Weighted cluster bounds for the spinless t–V model on the body-centred cubic lattice at n = 1/3

Spinless fermions move on an infinite three-dimensional lattice. The bond vectors, in the lattice basis, are (1,0,0), (0,1,0), (0,0,1), (1,1,1). Each site has eight bonds.

  H = Σ_bonds [−t T_ij + V n_i n_j],

with T_ij = c†_i c_j + h.c. and n_i = c†_i c_i. Here t = 1 and V = 2. There are n = 1/3 fermions per site, and e is the ground-state energy per site. How well do clusters of 2 to 14 sites bound e from below?

Bounds are rounded outwards (lower ones down, upper ones up). Unless stated otherwise, gaps and percentages come from the printed numbers.

Single bonds. First write H as a sum of two-site operators h.
  4 per cell: h = −T_12 + 2 n_1 n_2. With N = 0 to 2 fermions the lowest levels are 0, −1 and 2.
A bond holds N = 2/3 on average, and the cheapest mixture has N = 0 and 1, with weights 1/3 and 2/3, so e ≥ 4 × [1/3 × (0) + 2/3 × (−1)] ≥ −2.6667.

Upper bounds come from trial states. Uncorrelated sites, filled at random, have energy 8/9. A Hartree–Fock state in a doubled cell (densities that differ by up to 0.52 on equivalent sites) gives e ≤ −0.3860. Separate rods holding 2/3 of the bonds, in matrix-product states of bond dimension 50, give e ≤ −0.0465. A gap is the distance from a lower bound to −0.3860, relative to the energy 8/9 + 0.3860 ≈ 1.2749 gained over the uncorrelated sites.

Anderson's clusters. Averaging a ground state over the lattice's symmetries keeps its energy and gives equivalent terms equal means. So if a cluster operator h has the same total coefficient, for each type of term, as one cell of H − μ Σ n_i, then e − (1/3)μ = ⟨h⟩, which is at least the lowest level λ of h over all sectors of particle number. Each bound has its own best μ, and a cluster's means refer to a mixture of the lowest states of h with the right density. The table gives the lower bound on e when each total is shared equally, and when the shares are optimized. Sites are named by position, so 100 is the site at (1,0,0).
row | sites | shape | bonds | largest sector | equal weights | optimized | gap | seconds
(a) | 000 001 011 | path | 2 | 3 | −2.8285 | −2.6667 | 179% | <0.1
(b) | 000 001 011 111 | 4-ring | 4 | 6 | −1.7454 | −1.7454 | 107% | <0.1
(c) | 000 001 010 111 | star | 3 | 6 | −2.0681 | −2.0105 | 127% | <0.1
(d) | 000 001 010 011 111 | three 4-rings | 6 | 10 | −1.3470 | −1.3258 | 74% | <0.1
(e) | 000 001 011 101 112 | star | 4 | 10 | −1.6902 | −1.6628 | 100% | <0.1
(f) | 000 001 011 101 111 112 | six 4-rings | 8 | 20 | −1.1300 | −1.1017 | 56% | <0.1
(g) | 000 011 101 110 111 222 | star | 5 | 20 | −1.4582 | −1.4429 | 83% | <0.1
(h) | 000 001 010 011 101 111 112 | eight 4-rings | 10 | 35 | −1.3001 | −1.0572 | 53% | 0.1
(i) | 000 011 101 111 121 211 222 | star | 6 | 35 | −1.2985 | −1.2890 | 71% | 0.1
(j) | 000 001 010 011 100 101 110 111 | twelve 4-rings | 13 | 70 | −1.1303 | −1.0006 | 48% | 0.1
(k) | 000 011 101 110 111 112 121 211 | star | 7 | 70 | −1.1804 | −1.1740 | 62% | 0.6
(l) | 000 001 002 011 012 101 102 111 112 | 15 4-rings | 15 | 126 | −1.1866 | −0.9566 | 45% | 0.4
(m) | 000 011 101 110 111 112 121 211 222 | star | 8 | 126 | −1.0888 | −1.0842 | 55% | 0.7
(n) | 000 001 002 011 012 101 102 111 112 113 | 18 4-rings | 17 | 252 | −1.1347 | −0.9212 | 42% | 0.5
(o) | 000 001 011 101 110 111 112 121 211 222 | six 4-rings, four dangling sites | 12 | 252 | −1.1480 | −0.9920 | 48% | 0.4
(p) | 000 001 002 011 012 101 102 111 112 122 212 222 | 26 4-rings | 22 | 924 | −1.1385 | −0.8862 | 39% | 1
(q) | 000 011 022 101 110 111 112 121 122 211 222 233 | six 4-rings, six dangling sites | 14 | 924 | −1.0868 | −0.9917 | 48% | 1
(r) | 000 001 010 011 100 101 110 111 112 121 122 211 212 222 | 38 4-rings | 28 | 3432 | −0.9840 | −0.8211 | 34% | 3
(s) | 000 011 022 101 110 111 112 121 122 123 132 211 222 233 | six 4-rings, eight dangling sites | 16 | 3432 | −1.0219 | −0.9632 | 45% | 4
With equal weights (g), (h), (i), (j), (k), (l), (n), (o) and (p) each lose to some smaller cluster. Optimized, (l) with 9 sites beats every equal-weight row.

Number the sites as listed, from 1. Row (c) has bonds 12 13 14. Its optimized weights, at μ = 1.02, round to
  h = −4(T_12 + T_13 + T_14)/3 + 8(n_1 n_2 + n_1 n_3 + n_1 n_4)/3 + 0.59 n_1 − 1.61(n_2 + n_3 + n_4)/3.
With 0, 1, 2, … fermions the lowest levels are about 0.00, −2.350, −2.17, −2.351, 6.98. The proved minimum gives e ≥ −2.3507 + 1.02 × 1/3 = −2.0107. A separate certificate, not shown, has less rounded coefficients, and its own minimum over all particle numbers gives −2.0105.

Row (d) has bonds 12 13 15 24 34 45. Its optimized weights, at μ = 2.367, round to
  h = −4(T_12 + T_13 + T_15 + T_24 + T_34 + T_45)/6 + 8(n_1 n_2 + n_1 n_3 + n_1 n_5 + n_2 n_4 + n_3 n_4 + n_4 n_5)/6 − 1.042(n_1 + n_4)/2 − 1.325(n_2 + n_3 + n_5)/3.
The levels are about 0.00, −2.115, −2.115, −2.115, 1.03, 5.63. The proved minimum gives e ≥ −2.1149 + 2.367 × 1/3 = −1.3259. A separate certificate with less rounded coefficients gives −1.3258.

Row (f) has bonds 12 15 23 24 26 35 45 56. Its optimized weights, at μ = 1.982, round to
  h = −4(T_12 + T_15 + T_23 + T_24 + T_26 + T_35 + T_45 + T_56)/8 + 8(n_1 n_2 + n_1 n_5 + n_2 n_3 + n_2 n_4 + n_2 n_6 + n_3 n_5 + n_4 n_5 + n_5 n_6)/8 − 1.187(n_1 + n_3 + n_4 + n_6)/4 − 0.795(n_2 + n_5)/2.
The levels are about 0.00, −1.762, −1.762, −1.64, −1.763, 1.66, 6.02. The proved minimum gives e ≥ −1.7626 + 1.982 × 1/3 ≥ −1.1020. A separate certificate with less rounded coefficients gives −1.1017.

Row (j) has bonds 12 13 15 18 24 26 34 37 48 56 57 68 78. In its certificate, at μ = 1.7, h is the sum over rows of the coefficient times the average of the operators.
operators | equal share | mean at equal shares (uncertified) | optimized coefficient, rounded
T_ij, total −4:
  T_12, T_13, T_15, T_48, T_68, T_78 | 6/13 | 0.25 | −1.97
  T_18 | 1/13 | 0.25 | −0.42
  T_24, T_26, T_34, T_37, T_56, T_57 | 6/13 | 0.49 | −1.61
n_i n_j, total 8:
  n_1 n_2, n_1 n_3, n_1 n_5, n_4 n_8, n_6 n_8, n_7 n_8 | 6/13 | 0.02 | 4.13
  n_1 n_8 | 1/13 | 0.00 | 0.81
  n_2 n_4, n_2 n_6, n_3 n_4, n_3 n_7, n_5 n_6, n_5 n_7 | 6/13 | 0.06 | 3.06
n_i, total −1.7:
  n_1, n_8 | 1/4 | 0.14 | −1.09
  n_2, n_3, n_4, n_5, n_6, n_7 | 3/4 | 0.40 | −0.61
The levels are about 0.00, −1.39, −1.568, −1.567, −1.540, −0.08, 1.41, 3.21, 6.30. The proved minimum gives e ≥ −1.5677 + 1.7 × 1/3 ≥ −1.0011. A separate certificate with less rounded coefficients gives −1.0006. Equal weights let ⟨n_2⟩ exceed ⟨n_1⟩ by 0.26, and the optimum brings both to about 0.33.

Reweighting (j) gains 0.1297, or 17% of its gap at equal weights. By the unrounded bounds of separate runs, reweighting only n_i gives 91% of that gain, only T_ij gives 85% and only n_i n_j gives 51%. Reweighting all but n_i gives 86%, all but T_ij gives 95% and all but n_i n_j gives 98%.

The gap 0.6146 of (j) splits among the terms of H by the difference of their uncertified means:
term | coefficient per site | mean in the bound | in the best trial state | part of the gap
T_ij | −4 | 0.3302 | 0.1685 | 0.647
n_i n_j | 8 | 0.0400 | 0.0360 | −0.032

Result: −0.8211 ≤ e ≤ −0.3860, a gap of 34%. The lower bound comes from row (r), by a separate certificate that is not shown.